A particle in a convex pentagon

The vertices are A(0, 0), B(4, 0), C(4, 3), D(3, 3) and E(0, 2). Bound the lowest eigenvalue λ of the continuum −∇² with hard walls.

Bounds are rounded outwards (lower ones down, upper ones up), and mean energies are rounded up. Gaps and errors come from the printed bounds.

Each side has a linear function d that vanishes on it, and a point's distance from it is d/|∇d|.

side | function | length | value at (5/2, 3/2) | length/distance
AB | d₁ = y | 4 | 3/2 | 8/3
BC | d₂ = 4 − x | 3 | 3/2 | 2
CD | d₃ = 3 − y | 1 | 3/2 | 2/3
DE | d₄ = x + 6 − 3y | √10 | 4 | 5/2
EA | d₅ = x | 2 | 5/2 | 4/5

The area is S = 10.5, the perimeter P = 13.1623, and the last column adds up to Q = 8.6333. As 3d₁ + d₂ + d₄ = 10, the inradius is R ≤ 10/(3 + 1 + √10) ≤ 1.397. With j = 2.4048255… the first zero of J₀, the classical inequalities for convex regions give:

name | inequality | bound
Hersch | λ ≥ (π/2R)² | 1.264
Makai | λ ≥ (πP/4S)² | 0.9693
Faber–Krahn | λ ≥ πj²/S | 1.730
Pólya–Szegő | λ ≤ j²Q/2S | 2.378
Pólya | λ ≤ (πP/2S)² | 3.878

Next, |∇ψ|² = (∂yψ)² + (∂xψ)². The longest chords in these directions are 3×(0, 1) (between D and (3, 0)) and 4×(1, 0) (between E and (4, 2)). On a chord t×v, the squared derivative along v costs at least π²/t², so λ ≥ π²(1/9 + 1/16) ≥ 1.713.

Barta's bound is the infimum of −∇²φ/φ for a positive φ. With φ = d₁ d₂ d₃^0.2 d₄^0.8 d₅^0.7 that ratio is

0.16/d₃² + 1.6/d₄² + 0.21/d₅² + 0.4/(d₁d₃) + 4.8/(d₁d₄) + 1.6/(d₂d₄) + 1.4/(d₂d₅) − 0.96/(d₃d₄) − 1.12/(d₄d₅).

Exact Bernstein coefficients on 18 triangles show it to be at least 1.52. At (2.4, 1.3), where d = (1.3, 1.6, 1.7, 4.5, 2.4), it is 1.530. This bound is below Faber–Krahn's.

Crouzeix–Raviart elements prove λ₂ ≥ 3.92, so Temple's bound is mean − variance/(3.92 − mean). The trial states are d₁d₂d₃d₄d₅ times a polynomial. The mean energy and variance below belong to the polynomial that is best for Temple, and Rayleigh's upper bound has its own.

degree | terms | mean | variance | Temple | Rayleigh | gap/Rayleigh | time
0 | 1 | 2.446 | 3.28 | 0.220 | 2.446 | 91% | 4 ms
1 | 3 | 2.1422 | 1.043 | 1.555 | 2.120 | 27% | 5 ms
2 | 6 | 2.1627 | 0.8484 | 1.679 | 2.079 | 19% | 6 ms
4 | 15 | 2.413 | 0.774 | 1.899 | 2.059 | 7.8% | 10 ms
6 | 28 | 2.519 | 0.7482 | 1.984 | 2.055 | 3.5% | 20 ms
8 | 45 | 2.520 | 0.710 | 2.012 | 2.0526 | 2.0% | 30 ms

Lehmann–Goerisch with 446 quintic finite-element functions gives 2.051409 ≤ λ ≤ 2.051411. Measured from the latter, Temple's error at degree 8 is about 33 times Rayleigh's. At D, with 161.6°, ψ grows as r^1.11, but these polynomials as r².